Four estimates tested against bounds for the three-state quantum Potts model on a star with three arms

The bonds ⟨ij⟩ are 1–2, 1–3, 1–4. Each site has one of three colours. A bond with equal colours has energy J, and each change of one site's colour has amplitude −h. On which side of the lowest eigenvalue E₀ do the usual estimates from three moments of a state φ fall?
  (a) J = −3; h = 1; φ is built from a configuration of lowest energy
  (b) J = −2; h = 3 on site 1 and 1 elsewhere; φ is built from a configuration of lowest energy

Bounds are rounded outwards (lower ones down, upper ones up), while estimates and Ritz values are rounded to the nearest. Percentages come from the rounded numbers as printed.

(a) No off-diagonal element is positive, so by Perron–Frobenius some ground state is nonnegative and has every symmetry. Up to the site permutations (2 3 4) and (2 3), and renaming the colours, the amplitudes (with their weights) are ψ₁ on AAAA (3), ψ₂ on AAAB (18), ψ₃ on AABB (18), ψ₄ on AABC (18), ψ₅ on ABBB (6), ψ₆ on ABBC (18). The weight w counts the configurations that share an amplitude. H is symmetric for the squared norm Σ wψ², and ⟨H⟩ = Σ wψ(Hψ)/Σ wψ². On the amplitudes, H acts as
  (Hψ)₁ = −9ψ₁ − 6ψ₂ − 2ψ₅
  (Hψ)₂ = −ψ₁ − 7ψ₂ − 3ψ₃ − 2ψ₄ − ψ₆
  (Hψ)₃ = −3ψ₂ − 3ψ₃ − 2ψ₄ − ψ₅ − 2ψ₆
  (Hψ)₄ = −2ψ₂ − 2ψ₃ − 5ψ₄ − 2ψ₆
  (Hψ)₅ = −ψ₁ − 3ψ₃ − ψ₅ − 3ψ₆
  (Hψ)₆ = −ψ₂ − 2ψ₃ − 2ψ₄ − ψ₅ − 2ψ₆

φ = (1, 0, 0, 0, 0, 0) has Hφ = (−9, −1, 0, 0, −1, 0) and H²φ = (89, 16, 4, 2, 10, 2). Its means of H, H² and H³ are −27/3, 267/3, −2751/3, so its energy is η = −9, with variance σ² = 8 and third central moment κ = 28. In the span of φ and Hφ, the Ritz values are η + y ± √(y² + σ²) with y = κ/(2σ²), here −29/4 ± √(49/16 + 8) ≈ −10.576, −3.924, and φ's squared overlap with the lower state is p = [1 + y/√(y² + σ²)]/2 ≈ 0.763.

For any positive ψ, the lowest level is a weighted average of the entry-by-entry ratios Hψ/ψ, as the overlap of ψ with that nonnegative ground state shows. So the least ratio is a lower bound (Barta), while ⟨H⟩ is an upper bound. ψ = (59, 28, 16, 15, 13, 10) gives Hψ = (−725, −343, −195, −183, −150, −123), with ratios of about −12.29, −12.25, −12.19, −12.2, −11.54, −12.3. The least gives E₀ ≥ −123/10 = −12.3, and ⟨H⟩ = (−128325 − 172872 − 56160 − 49410 − 11700 − 22140)/(10443 + 14112 + 4608 + 4050 + 1014 + 1800) ≤ −12.2299.

Hence −12.3 ≤ E₀ ≤ −12.2299, a gap of 2.2% of the trial energy's depth below the best unsymmetrized configuration (at −9). Numerically (uncertified) E₀ ≈ −12.2314, so the lower bound has 98% of the slack.

Set against that enclosure, the estimates from φ (with the Ritz values and p unrounded) are
  Weinstein, η − σ: −11.828, above E₀
  Temple, η − σ²/(β − η) with the upper Ritz value for β: −10.576, above E₀
  Davidson, which multiplies the lower Ritz value's gain on η by 2 − p: −10.949, above E₀
  connected moments, η − σ⁴/κ: −11.286, above E₀
Temple's formula has returned the lower Ritz value, an upper bound: it needs a β that is at most the second level. Weinstein's interval η ± σ always holds some level, but here not the lowest.

(b) Now
  (Hψ)₁ = −6ψ₁ − 6ψ₂ − 6ψ₅
  (Hψ)₂ = −ψ₁ − 5ψ₂ − 5ψ₃ − 2ψ₄ − 3ψ₆
  (Hψ)₃ = −5ψ₂ − 2ψ₃ − 2ψ₄ − ψ₅ − 4ψ₆
  (Hψ)₄ = −2ψ₂ − 2ψ₃ − 8ψ₄ − 2ψ₆
  (Hψ)₅ = −3ψ₁ − 3ψ₃ − 3ψ₅ − 3ψ₆
  (Hψ)₆ = −3ψ₂ − 4ψ₃ − 2ψ₄ − ψ₅ − 2ψ₆

φ = (1, 0, 0, 0, 0, 0) has Hφ = (−6, −1, 0, 0, −3, 0) and H²φ = (60, 11, 8, 2, 27, 6). Its means of H, H² and H³ are −18/3, 180/3, −1764/3, so η = −6, with σ² = 24 and κ = 60. The Ritz values are −19/4 ± √(25/16 + 24) ≈ −9.806, 0.306, and p ≈ 0.624.

ψ = (56, 43, 36, 35, 33, 31) gives Hψ = (−792, −614, −514, −500, −468, −438), with ratios of about −14.14, −14.28, −14.28, −14.29, −14.18, −14.13. The least gives E₀ ≥ −100/7 ≥ −14.2858, and ⟨H⟩ = (−133056 − 475236 − 333072 − 315000 − 92664 − 244404)/(9408 + 33282 + 23328 + 22050 + 6534 + 17298) ≤ −14.2397.

Hence −14.2858 ≤ E₀ ≤ −14.2397, a gap of 0.56% of the trial energy's depth below the best unsymmetrized configuration (at −6). Numerically E₀ ≈ −14.2402, so the lower bound has 99% of the slack.

Set against that enclosure, the estimates from φ (with the Ritz values and p unrounded) are
  Weinstein: −10.899, above E₀
  Temple: −9.806, above E₀
  Davidson: −11.238, above E₀
  connected moments: −15.600, below E₀